Young-diagram inequalities for an SU(4) strip with three sites and one pentagon per cell

For each n ∈ ℤ, the sites aₙ, bₙ and cₙ have four states (colours), P swaps two sites, and

H = Σₙ [P(aₙ, bₙ) + P(aₙ, cₙ) + P(cₙ, aₙ₊₁) + P(bₙ, bₙ₊₁)].

Bound the ground-state energy per cell, e, in exact rationals.

Bounds and percentage ranges are rounded outwards (lower ends down, upper ends up), but values after ≈ are rounded to the nearest. The gap and percentages come from the printed bounds.

Averaged over n, let x = ⟨P(aₙ, bₙ)⟩, y = ⟨P(aₙ, cₙ) + P(cₙ, aₙ₊₁)⟩/2 and z = ⟨P(bₙ, bₙ₊₁)⟩, so that e = x + 2y + z. A block here is two groups of sites, with one coupling inside each and one between them. The sum P(A) of all swaps in a group equals Σ(column − row) over the boxes of its Young diagram, which has at most four rows and is written by row lengths. The swaps across are P(A; B) = P(A ∪ B) − P(A) − P(B), and α⊗β → γ gives the diagrams of A, B and A ∪ B. A block's lowest level, averaged over its images under the lattice's symmetries, is a linear inequality on the means, and a linear program combines these.

Single bonds give x ≥ −1, y ≥ −1 and z ≥ −1, so e ≥ −1 − 2 − 1 = −4. Such blocks of three, four, five or six gain nothing in x, y and z alone.

Bring in the uncoupled p = ⟨P(bₙ, cₙ) + P(cₙ, bₙ₊₁)⟩/2, which must cancel in the end:
- 2P(b₁, c₁; a₁) − P(b₁, c₁) is least for [11]⊗[1] → [111], at 2(−3 + 1) − (−1) = −3, tied with [2]⊗[1] → [21], so 2x + 2y − p ≥ −3.
- P(b₁, c₁, a₂, c₂, b₃; b₂) is least for [221]⊗[1] → [2211], at −5 + 2 = −3, tied with [311]⊗[1] → [3111], so x + 2z + 2p ≥ −3.
Then e = (2/5)(2x + 2y − p) + (1/5)(x + 2z + 2p) + (6/5)y + (3/5)z ≥ −6/5 − 3/5 − 6/5 − 3/5 = −18/5 = −3.6. An optimal point is x = −3/5, y = −1, z = −1, p = −1/5.

Bring in the uncoupled q = ⟨P(cₙ, cₙ₊₁)⟩, which must cancel in the end:
- 3P(c₁, b₂, c₂; a₂) − P(c₁, b₂, c₂) is least for [111]⊗[1] → [1111], at 3(−6 + 3) − (−3) = −6, tied with [21]⊗[1] → [211] and [3]⊗[1] → [31], so 3x + 6y − 2p − q ≥ −6.
- P(c₁, a₂, b₂, a₃, c₃; c₂) is least for [221]⊗[1] → [2211], at −5 + 2 = −3, tied with [311]⊗[1] → [3111], so 2y + p + 2q ≥ −3.
- 2P(c₁, c₂; a₂) − P(c₁, c₂) is least for [11]⊗[1] → [111], at 2(−3 + 1) − (−1) = −3, tied with [2]⊗[1] → [21], so 4y − q ≥ −3.
Then e = (11/41)(3x + 6y − 2p − q) + (8/41)(x + 2z + 2p) + (6/41)(2y + p + 2q) + (1/41)(4y − q) + (25/41)z ≥ −66/41 − 24/41 − 18/41 − 3/41 − 25/41 = −136/41 ≈ −3.3171. An optimal point is x = −23/41, y = −36/41, z = −1, p = −9/41, q = −21/41.

All two-group blocks of up to six among seven consecutive sites (ordered a₁, b₁, c₁, a₂, …), with 13 unknowns, give e ≥ −3.1093 from 12 inequalities, a separate certificate that is not printed. The uncoupled p and q were picked with hindsight, by trying subsets of the means in this program's certificate.

From above, take products of antisymmetrized blocks. A swap is −1 inside one, and between blocks its mean is the chance of equal colours. Periods of 1, 2, 3 and 4 cells were searched.
- Single sites, repeated every two cells: give colour 1 to a₁, a₂, colour 2 to b₁, c₁, c₂ and colour 3 to b₂. Then x = 0, y = 0 and z = 0, so e ≤ 0.
- Pairs, repeated every four cells: antisymmetrize b₁b₂ in colours {1, 2}, c₁a₂ in colours {3, 4}, c₂a₃ in colours {1, 2}, b₃b₄ in colours {3, 4}, c₃a₄ in colours {1, 2} and c₄a₅ in colours {3, 4}. Then x = 0, y = (−4×1 + 2×1/2 + 2×0)/8 = −3/8 and z = (−2×1 + 2×0)/4 = −1/2, so e ≤ −5/4 = −1.25.
- Up to four sites, repeated every four cells: antisymmetrize a₁b₁c₁a₂ in a singlet, b₂c₂a₃b₃ in a singlet and c₃a₄b₄c₄ in a singlet. Then x = (−3×1 + 1/4)/4 = −11/16, y = (−5×1 + 3×1/4)/8 = −17/32 and z = (3×1/4 − 1)/4 = −1/16, so e ≤ −29/16 = −1.8125.

Numerically, weighted clusters of 8 sites certify e ≥ −2.856 (0.6 s for the best cluster tried), and a matrix-product state of bond dimension 32 certifies e ≤ −2.440 (15 s). The gap between the rational bounds −3.1093 (from all two-group blocks) and −29/16 is 1.30, about 38% of the best upper bound's depth below the infinite-temperature energy of 1. By the numerical bounds, the rational lower bound's own error is 19 to 52% of that gap.

The matrix-product state has x = −0.480, y = −0.714, z = −0.532, p = −0.003 and q = −0.289 (uncertified). Its excess over −136/41, which includes its own error, is the sum of each inequality's slack times its multiplier:

inequality | slack | multiplier | product
3x + 6y − 2p − q ≥ −6 | 0.571 | 11/41 | 0.153
x + 2z + 2p ≥ −3 | 1.450 | 8/41 | 0.283
2y + p + 2q ≥ −3 | 0.991 | 6/41 | 0.145
4y − q ≥ −3 | 0.433 | 1/41 | 0.011
z ≥ −1 | 0.468 | 25/41 | 0.285

These products, from the rounded means, add up to 0.877.